Where are the electrons of Cs⁴⁰⁺?

Cs⁴⁰⁺ (phosphorus-like caesium) has 15 electrons and a fixed nucleus, with H = Σᵢ(−½∇ᵢ² − 55/rᵢ) + W (continuum, nonrelativistic, atomic units), where W sums 1/rᵢⱼ over 105 pairs. Let n count the electrons within R of the nucleus. Bound ⟨n⟩ in an exact ground state, of energy E, for R = 0.038, 0.17 and 0.35 bohr.

Bounds are rounded outwards (lower ones down, upper ones up). The gap and percentages come from the printed numbers.

The Hartree–Fock determinant [Ne] 3s² 3p³ ⁴S° gives E ≤ −6158.8. So for any number t, a lower bound L on H + tn gives, in the ground state, t⟨n⟩ ≥ L − E ≥ L + 6158.8. Smearing the 15 electrons to Gaussians of width s lowers their repulsion, and their difference from a screening charge (charges q shaped like exp(−r²/a²)) has a positive Coulomb energy. Dropping that square gives Onsager's inequality W ≥ Σᵢu(rᵢ) − D, with u(r) = maxₛ[Σq erf(r/√(a² + s²))/r − 1/(√(2π)s)] and D = ΣΣqq′/√(π(a² + a′²)). That leaves independent electrons, whose lowest levels we add up. At t = 0, (q, a) = (1.9, 0.028), (6.7, 0.083), (6.4, 0.24) gives D ≤ 746.59 (the unrounded sum of self-energies near 51.4, 216, 68.1 and cross terms near 164, 56.8, 191). At a few radii, with one term for each Gaussian and the smeared electron's self-energy last, adding the terms as rounded:

r | best s | u(r) | screened charge 55 − ru
0.02 | 0.020 | 56 + 87 + 30 − 20 = 153 | 51.9
0.05 | 0.030 | 34.8 + 77.3 + 29.4 − 13.3 = 128.2 | 48.6
0.1 | 0.047 | 18.8 + 57.7 + 28.0 − 8.5 = 96.0 | 45.4
0.2 | 0.090 | 9.5 + 32.8 + 23.4 − 4.4 = 61.3 | 42.7
0.5 | 0.23 | 3.79 + 13.35 + 12.37 − 1.73 = 27.78 | 41.1

Lower bounds on the filled levels of −½∇² − 55/r + u are 1s² −1366.11, 2s² −284.23, 2p⁶ −275.26, 3s² −112.61, 3p³ −109.23, so E ≥ −5505.15 − 746.59 ≥ −6251.8. That gap, 93.0 or 1.5% of the upper bound's size, gets divided by t, so t can't be small, while a large t distorts the atom.

The term tn is a barrier of radius R for t > 0, which bounds the count from below, and a well for t < 0, which bounds it from above. The screening is refitted each time. The table has the best t tried from a round series, and, if that gives information, a smaller and a larger one.

R | t | L | count
0.038 | 200 | −5860.7 | ≥ 1.4
0.038 | 500 | −5320.4 | ≥ 1.6
0.038 | 1000 | −4580.6 | ≥ 1.5
0.038 | −200 | −6670.2 | ≤ 2.6
0.038 | −500 | −7356.9 | ≤ 2.4
0.038 | −1000 | −8736.1 | ≤ 2.6
0.17 | 70 | −5571.7 | ≥ 8.3
0.17 | 150 | −4850.9 | ≥ 8.7
0.17 | 300 | −4048.1 | ≥ 7.0
0.17 | −30 | −6553.3 | ≤ 13.2
0.17 | −70 | −7012.6 | ≤ 12.2
0.17 | −150 | −8024.8 | ≤ 12.5
0.35 | 30 | −5841.5 | ≥ 10.5
0.35 | 70 | −5350.0 | ≥ 11.5
0.35 | 150 | −4502.3 | ≥ 11.0
0.35 | −1000 | −21168.4 | ≤ 15.1 (no information)

For the barrier of height 500 and radius 0.038, (q, a) = (1.6, 0.03), (6.9, 0.089), (6.4, 0.25) gives D ≤ 679.12 and, per electron, the lower bounds 1s² −1012.95, 2p⁶ −260.81, 2s² −260.12, 3s² −107.13, 3p³ −105.31, so H + tn ≥ −4641.19 − 679.12 ≥ −5320.4. Hence ⟨n⟩ ≥ (−5320.4 + 6158.8)/500 ≥ 1.6.

For the well of depth 500 and radius 0.038, (q, a) = (2.2, 0.027), (6.4, 0.075), (6.3, 0.22) gives D ≤ 826.98 and, per electron, the lower bounds 1s² −1758.93, 2p⁶ −304.42, 2s² −300.71, 3p⁵ −116.81, so H + tn ≥ −6529.85 − 826.98 ≥ −7356.9. Hence ⟨n⟩ ≤ (−7356.9 + 6158.8)/(−500) ≤ 2.4.

Taking the best rows, and that the count lies between 0 and 15:

R | subshells with ⟨r⟩ < R | determinant's count | certified count | enclosed charge 55 − ⟨n⟩
0.038 | 1s | 2.0 | 1.6 to 2.4 | 52.6 to 53.4
0.17 | 1s 2s 2p | 9.9 | 8.7 to 12.2 | 42.8 to 46.3
0.35 | 1s 2s 2p 3s 3p | 14.0 | 11.5 to 15.0 | 40.0 to 43.5

The intervals span 40%, 35% and 25% of the determinant's counts. On average at most 3.5 electrons lie beyond 0.35 bohr.